Sums of squares for a spin-½ chain with XIZ, ZXX and YY terms

Each site n ∈ ℤ has a spin ½, with Pauli matrices Xₙ, Yₙ, Zₙ, and

H = Σₙ [XₙZₙ₊₂ − 0.5 ZₙXₙ₊₁Xₙ₊₂ + 0.5 YₙYₙ₊₁].

Bound the ground-state energy per site, e, by writing H as a constant plus squares.

Bounds are rounded outwards (lower ones down, upper ones up), but values after ≈ are rounded to the nearest. Gaps come from the printed numbers.

Term by term, e ≥ −2. Anticommuting terms do better, with a term shared among its translates where that helps: (0.5X₁Z₃ + 0.5Y₂Y₃ + 0.5X₃Z₅)² = 0.75 and (−(1/6)Z₁X₂X₃ − (1/6)Z₂X₃X₄ − (1/6)Z₃X₄X₅)² = 1/12, so e ≥ −√0.75 − √(1/12) ≥ −1.155.

A square A†A has a nonnegative mean, and a Pauli string's lies in [−1, 1]. Write ≃ for equality once summed over translates.
A = 7 + 2Y₂Y₃ + 2Y₃Y₄ + 4X₁Z₃ + 4X₃Z₅ has A†A = 89 + 28Y₂Y₃ + 28Y₃Y₄ + 56X₁Z₃ + 8Y₂Y₄ + 56X₃Z₅ ≃ 89 + 56Y₁Y₂ + 112X₁Z₃ + 8Y₁Y₃.
B = 2 − Z₁X₂X₃ − Z₂X₃X₄ − Z₃X₄X₅ has B†B = 7 − 4Z₁X₂X₃ − 4Z₂X₃X₄ − 4Z₃X₄X₅ ≃ 7 − 12Z₁X₂X₃.
C = 2 − Y₁Y₃ − Z₂X₃X₄ − Z₃X₄X₅ has C†C = 7 − 4Y₁Y₃ − 4Z₂X₃X₄ − 4Z₃X₄X₅ ≃ 7 − 4Y₁Y₃ − 8Z₁X₂X₃.
The summand of H is then ≃ (1/112) A†A + (5/168) B†B + (1/56) C†C − 379/336, so e ≥ −379/336 ≈ −1.1280.

Matrix-product states of bond dimension χ give e ≤ −0.809 (χ = 2), −0.927 (χ = 4), −0.935 (χ = 8) and −0.937 (χ = 16 to 32). From its unrounded means, the best has ⟨A†A⟩ = 11.1, ⟨B†B⟩ = 1.8 and ⟨C†C⟩ = 2.08. With their weights these contribute 0.099 + 0.054 + 0.037 = 0.190, which up to rounding is its excess over −379/336. The best product state found has −0.682, which puts the correlation energy at about 0.255. Gaps to −0.937 below are fractions of that.

A semidefinite program finds the best squares built from all strings, of limited length, in a window of sites, with leftover terms of H bounded by their size:

most factors | most sites spanned | window | strings | e ≥ | gap | time
1 | 1 | 4 | 13 | −2 | 417% | 0.02 s
1 | 1 | 12 | 37 | −2 | 417% | 0.03 s
2 | 2 | 4 | 40 | −1.228 | 114% | 0.04 s
2 | 2 | 10 | 112 | −1.209 | 107% | 0.4 s
2 | 3 | 6 | 100 | −1.069 | 52% | 0.3 s
3 | 3 | 4 | 112 | −1.207 | 106% | 0.2 s
3 | 3 | 6 | 208 | −1.018 | 32% | 3 s
2 | 3 | 10 | 184 | −1.056 | 47% | 2 s

So −1.018 ≤ e ≤ −0.937. The lower bound comes from the row (3, 3, 6), by a separate certificate that is not printed. The row (2, 3, 6) falls from −1.069 to −1.115 when the squares may not use Xₙ anywhere, −1.100 without ZₙXₙ₊₂, −1.096 without XₙYₙ₊₂, −1.091 without ZₙXₙ₊₁, −1.089 without Zₙ, −1.084 without ZₙYₙ₊₁, −1.079 without YₙZₙ₊₂ and −1.078 without YₙZₙ₊₁. Other strings, which it uses no more than these, were not tested.

uncertified mean | best row's optimum | trial state
XₙZₙ₊₂ | −0.625 | −0.539
ZₙXₙ₊₁Xₙ₊₂ | 0.505 | 0.432
YₙYₙ₊₁ | −0.280 | −0.365
YₙYₙ₊₂ | 0.181 | 0.365